At⁶³⁺ with a weaker or stronger exclusion principle

At⁶³⁺ (titanium-like astatine) has 22 electrons and a fixed nucleus, with H = Σᵢ(−½∇ᵢ² − 85/rᵢ) + W (continuum, nonrelativistic, atomic units), where W sums 1/rᵢⱼ over 231 pairs. Suppose that the electrons were fermions with g spin states: g = 2 is the real case, and g = 22 has the same lowest energy as bosons. Bound the lowest energy E(g) for g = 1, 2, 3, 4, 12 and 22.

Bounds on energies and on their ratios are rounded outwards (lower ones down, upper ones up). Gaps and percentages come from the printed numbers.

Without W, shell n holds gn² particles at −3612.5/n²:

g | shell populations | Σ 1/(2n²) | E(g) ≥
1 | 1, 4, 9, 8 | 7/4 | −12644
2 | 2, 8, 12 | 8/3 | −19267
3 | 3, 12, 7 | 61/18 | −24485
4 | 4, 16, 2 | 37/9 | −29703
12 | 12, 10 | 29/4 | −52382
22 | 22 | 11 | −79475

Smearing the 22 electrons to Gaussians of width s lowers their repulsion, and their difference from a screening charge (charges q shaped like exp(−r²/a²)) has a positive Coulomb energy. Dropping that square gives Onsager's inequality W ≥ Σᵢu(rᵢ) − D, with u(r) = maxₛ[Σq erf(r/√(a² + s²))/r − 1/(√(2π)s)] and D = ΣΣqq′/√(π(a² + a′²)). That leaves independent electrons, whose lowest levels we add up. This holds for every g, with g(2l + 1) places in each level of −½∇² − 85/r + u.

For g = 1, (q, a) = (2.3, 0.031), (8.1, 0.094), (11.5, 0.25) gives D ≤ 1281.97 and, per electron, the lower bounds 1s −3422.47, 2s −753.69, 2p³ −745.04, 3s −297.21, 3p³ −292.53, 3d⁵ −283.48, 4s −154.45, 4p³ −152.03, 4d⁴ −147.57, so E(1) ≥ −10204.30 − 1281.97 ≥ −11487. Hartree–Fock for 1s 2s 2p³ 3s 3p³ 3d⁵ 4s 4p³ 4d⁴ gives E(1) ≤ −11395.

For g = 2, (q, a) = (1.8, 0.018), (7, 0.052), (13.2, 0.15) gives D ≤ 2003.73 (the unrounded sum of self-energies near 71.8, 376, 463 and cross terms near 258, 177, 657) and, per electron, the lower bounds 1s² −3328.23, 2s² −706.69, 2p⁶ −690.78, 3s² −278.16, 3p⁶ −271.29, 3d⁴ −259.36, so E(2) ≥ −15436.02 − 2003.73 ≥ −17440. Hartree–Fock for [Ar] 3d⁴ gives E(2) ≤ −17246.

For g = 3, (q, a) = (1.6, 0.013), (2.8, 0.03), (9.3, 0.06), (8.2, 0.16) gives D ≤ 2546.62 and, per electron, the lower bounds 1s³ −3256.48, 2s³ −681.22, 2p⁹ −659.55, 3s³ −272.07, 3p⁴ −264.02, so E(3) ≥ −19621.34 − 2546.62 ≥ −22168. Hartree–Fock for 1s³ 2s³ 2p⁹ 3s³ 3p⁴ gives E(3) ≤ −21886.

For g = 4, (q, a) = (2.6, 0.013), (6.5, 0.04), (10.4, 0.072), (2.5, 0.17) gives D ≤ 3346.25 and, per electron, the lower bounds 1s⁴ −3179.93, 2s⁴ −650.44, 2p¹² −623.22, 3s² −263.26, so E(4) ≥ −23326.64 − 3346.25 ≥ −26673. Hartree–Fock for 1s⁴ 2s⁴ 2p¹² 3s² gives E(4) ≤ −26290.

For g = 12, (q, a) = (2.5, 0.0082), (7.1, 0.016), (3.9, 0.039), (8.4, 0.081) gives D ≤ 5712.69 and, per electron, the lower bounds 1s¹² −2949.35, 2s¹⁰ −615.42, so E(12) ≥ −41546.40 − 5712.69 ≥ −47260. Hartree–Fock for 1s¹² 2s¹⁰ gives E(12) ≤ −46429.

For g = 22, (q, a) = (3.1, 0.0074), (12.1, 0.015), (6.8, 0.029) gives D ≤ 11217.02 (the unrounded sum of self-energies near 518, 3894, 636 and cross terms near 2531, 795, 2844) and, per electron, the lower bounds 1s²² −2639.71, so E(22) ≥ −58073.62 − 11217.02 ≥ −69291. Hartree–Fock for 1s²² gives E(22) ≤ −67743. By hand, 22 copies of exp(−ζr) with ζ = 85 − 5 × 21/16 = 78.4375 give −22ζ²/2 ≤ −67676.

Each gap, split by evaluating the steps in the determinant, against its exchange and self-interaction energy X (uncertified):

g | gap | gap/upper bound's size | smearing loss | dropped square | the rest | X | gap/X
1 | 92 | 0.81% | 34 | 56 | 2 | 169 | 0.54
2 | 194 | 1.1% | 88 | 104 | 2 | 216 | 0.90
3 | 282 | 1.3% | 130 | 150 | 2 | 244 | 1.2
4 | 383 | 1.5% | 177 | 204 | 2 | 282 | 1.4
12 | 831 | 1.8% | 369 | 457 | 5 | 374 | 2.2
22 | 1548 | 2.3% | 660 | 879 | 9 | 533 | 2.9

Thomas–Fermi theory would make E proportional to g^(2/3), which ratios of the bounds can test.

g | (g/2)^(2/3) | E(g)/E(2), certified | that scaling is
1 | 0.630 | 0.653 to 0.667 | too small
3 | 1.310 | 1.254 to 1.286 | too large
4 | 1.587 | 1.507 to 1.547 | too large
12 | 3.302 | 2.662 to 2.741 | too large
22 | 4.946 | 3.884 to 4.018 | too large

So the exclusion principle costs At⁶³⁺ between 50303 and 52045 hartree.